Choosing moments to bound the energy of an eight-site piece of the triangular lattice in the Hubbard model

The sites, with one orbital each, lie on a triangular grid:

   1   2   3
 4       5   6   7
               8

The 10 nearest-neighbour bonds are 1–2–3, 5–6–7–8, 1–4, 2–5, 3–5, 3–6 and 6–8. The Hamiltonian is H = −t Σ hᵢⱼ + U Σ nᵢ↑nᵢ↓, where hᵢⱼ = Σσ (c†ᵢσ cⱼσ + h.c.) hops along a bond. Here t = 1 and U = 2, so energies are in units of t.

E₀ is the lowest energy of this finite lattice model with nine electrons. Which of 11 families of constraints raise a lower bound on it most?

Bounds are rounded outwards (lower ones down, upper ones up), and in the table of candidates, shares between 1.5% and 2% are rounded down. Unless stated otherwise, gaps and percentages come from the printed numbers.

The one-electron levels are −2.891, −1.705, −1, 0.317, 1 (twice), 1.278 and 2, so nine free electrons leave an open shell, with one in the two orbitals at 1, at a total of −9.56. With the interaction, the best determinant found gives E₀ ≤ −4.64154, and a Lanczos vector of spin 1/2 over 3920 determinants gives E₀ ≤ −5.07912. Their difference, 0.43758, serves as the correlation energy.

A ground state chosen with total Sᶻ = ½ makes the matrix ⟨A†B⟩ positive semidefinite for A, B in any list of operators, and has ⟨A†(Σnᵢ − 9)⟩ = ⟨A†(Sᶻ − ½)⟩ = 0, so the least ⟨H⟩ under these conditions is a lower bound. The first list has 1, cᵢσ, nᵢ, nᵢ↑nᵢ↓, cᵢ↑cᵢ↓, the spins Sᵢ and their adjoints. Averaging over the four permutations of the sites that preserve H leaves 233 unknown moments, and the bound is −7.54672. No state has the optimal moments found. They make site 6 empty, single and double with probabilities p₀ = 0.000, p₁ = 1.000 and p₂ = 0.000, for which Cauchy–Schwarz limits √(⟨h₃₆⟩² + ⟨h₅₆⟩² + ⟨h₆₇⟩² + ⟨h₆₈⟩²) to √(8p₁)(√p₀ + √p₂) = 0.00, yet they have √(0.949² + 0.949² + 0.808² + 0.808²) = 1.76.

At site 2 the equations of motion are
  [c₂↑, H] = −c₁↑ − c₃↑ − c₅↑ + 2n₂↓c₂↑,
  [n₂↓c₂↑, H] = 2n₂↓c₂↑ − (n₂↓c₁↑ − S⁻₂c₁↓ + c†₁↓c₂↑c₂↓) − (n₂↓c₃↑ − S⁻₂c₃↓ + c†₃↓c₂↑c₂↓) − (n₂↓c₅↑ − S⁻₂c₅↓ + c†₅↓c₂↑c₂↓).
They suggest some of these 11 candidates, each taken together with adjoints, spin-rotated images and i ↔ j:
- Hubbard operators: nᵢ↓cᵢ↑ on the 8 sites
- bond hops: c†ᵢσ cⱼσ′ on the 10 bonds
- bond pairs: cᵢσ cⱼσ′ on the 10 bonds
- spin-dressed electrons: Sᶻᵢcⱼ↑ + S⁻ᵢcⱼ↓ on the 10 bonds
- pair-dressed holes: c†ⱼ↓cᵢ↑cᵢ↓ on the 10 bonds
- spin-3/2 operators: S⁺ᵢcⱼ↓ on the 10 bonds
- spin twists: Sᵢ×Sⱼ on the 10 bonds
- distant spin dressings: Sᶻᵢcₖ↑ + S⁻ᵢcₖ↓ on the 8 pairs i, k two bonds apart
- distant pair dressings: c†ₖ↓cᵢ↑cᵢ↓ on the 8 pairs i, k two bonds apart
- two-site density matrices: ρ ⪰ 0 on the 10 bonds
- three-site density matrices: ρ ⪰ 0 on the 12 connected triples

Each round tries every candidate left. The table gives the share of the remaining gap that it closes, and the best is kept. A row ends when its family is kept. We stop after six rounds. Figures for sets whose bounds aren't printed use unrounded values.

candidate | round 1 | round 2 | round 3 | round 4 | round 5 | round 6
Hubbard operators | 71% | 25% | 45%
bond hops | 78%
bond pairs | 35% | 32% | 17% | 9% | 3% | 1.9%
spin-dressed electrons | 0% | 22% | 31% | 50%
pair-dressed holes | 35% | 12% | 13% | 25% | 37%
spin-3/2 operators | 0% | 3% | 8% | 10% | 9% | 8%
spin twists | 0% | 0.4% | 8% | 3% | 1% | 0.4%
distant spin dressings | 0% | 1.5% | 1% | 15% | 22% | 31%
distant pair dressings | 4% | <0.1% | 0.5% | 6% | 9% | 16%
two-site density matrices | 40% | 15% | 0% | 0% | 0% | 0%
three-site density matrices | 73% | 51%

round | added | moments | largest block | seconds for the kept set | E₀ ≥ | gap/correlation energy
1 | bond hops | 679 | 41 | 0.4 | −5.63008 | 126%
2 | three-site density matrices | 1515 | 41 | 2.8 | −5.34693 | 61%
3 | Hubbard operators | 1551 | 41 | 3.0 | −5.22722 | 34%
4 | spin-dressed electrons | 1761 | 41 | 4.5 | −5.15369 | 17%
5 | pair-dressed holes | 2140 | 41 | 6.9 | −5.12641 | 11%
6 | distant spin dressings | 2614 | 44 | 8.7 | −5.11194 | 7.5%

The spin-dressed electrons work together with the bond hops: they raise the bound by under 0.001 in round 1, but by 0.121 in round 2. Once the bond hops are in, the gain from three-site density matrices falls from 1.811 to 0.28315. Leaving one family out of the final set multiplies its gap by 1.19 (bond hops), 1.84 (three-site density matrices), 3.3 (Hubbard operators), 2.8 (spin-dressed electrons), 1.77 (pair-dressed holes) and 1.44 (distant spin dressings).

Here are some uncertified moments of the optima found, beside the symmetry-averaged trial state's. Some spin correlations are left out.

moment | round 1 | round 2 | round 6 | trial state
⟨n₁⟩ | 1.143 | 1.127 | 1.147 | 1.146
⟨n₂⟩ | 1.164 | 1.173 | 1.262 | 1.284
⟨n₃⟩ | 1.122 | 1.121 | 1.176 | 1.188
⟨n₄⟩ | 1.225 | 1.228 | 1.293 | 1.307
⟨n₆⟩ | 1.002 | 1.027 | 1.063 | 1.067
⟨n₁↑n₁↓⟩ | 0.240 | 0.251 | 0.272 | 0.274
⟨n₂↑n₂↓⟩ | 0.246 | 0.270 | 0.348 | 0.369
⟨n₃↑n₃↓⟩ | 0.170 | 0.186 | 0.239 | 0.248
⟨n₄↑n₄↓⟩ | 0.270 | 0.287 | 0.346 | 0.359
⟨n₆↑n₆↓⟩ | 0.166 | 0.196 | 0.215 | 0.228
⟨h₁₂⟩ | 1.145 | 1.177 | 1.147 | 1.148
⟨h₁₄⟩ | 1.347 | 1.356 | 1.380 | 1.393
⟨h₂₃⟩ | 0.757 | 0.777 | 0.708 | 0.696
⟨h₃₅⟩ | 0.530 | 0.479 | 0.408 | 0.376
⟨h₃₆⟩ | 0.868 | 0.887 | 0.917 | 0.939
⟨S₁·S₂⟩ | – | −0.204 | −0.169 | −0.163
⟨S₁·S₄⟩ | – | −0.285 | −0.271 | −0.272
⟨S₂·S₃⟩ | – | −0.125 | −0.066 | −0.059
⟨S₃·S₅⟩ | – | 0.049 | 0.094 | 0.108

The mean occupations per one-electron orbital, each rounded on its own, are:

level | round 1 | round 2 | round 6 | trial state
−2.891 | 1.936 | 1.945 | 1.972 | 1.974
−1.705 | 1.992 | 1.971 | 1.952 | 1.951
−1.000 | 1.940 | 1.978 | 1.947 | 1.945
0.317 | 1.599 | 1.551 | 1.763 | 1.837
1.000 | 0.750 | 0.761 | 0.578 | 0.548
1.278 | 0.022 | 0.019 | 0.145 | 0.136
2.000 | 0.010 | 0.015 | 0.064 | 0.060

With the multipliers checked in interval arithmetic, the families kept give −5.11194 ≤ E₀ ≤ −5.07912. For other values of U, here is the bracket with the first list and Hubbard operators, and the share of it that one more family closes.

U | −8 | −2 | 1 | 4 | 8 | 16
E₀ ≤ | −36.512 | −15.186 | −7.178 | −1.621 | 3.575 | 12.351
E₀ ≥ | −37.950 | −15.837 | −7.440 | −2.950 | 1.889 | 10.487
bond hops | 20% | 44% | 54% | 31% | 24% | 16%
bond pairs | 0% | 0% | 5% | 4% | 0.5% | 0.3%
spin-dressed electrons | 22% | 34% | 81% | 66% | 69% | 71%
pair-dressed holes | 31% | 25% | 30% | 9% | 5% | 3%
spin-3/2 operators | 4% | 2% | 6% | 2% | 1% | 1%
spin twists | 0% | 0% | 0% | 0% | 0% | 0%
distant spin dressings | 6% | 5% | 11% | 10% | 11% | 12%
distant pair dressings | 10% | 7% | 4% | 2% | 2% | 1%
two-site density matrices | 35% | 34% | 34% | 38% | 51% | 68%
three-site density matrices | 66% | 57% | 70% | 64% | 71% | 81%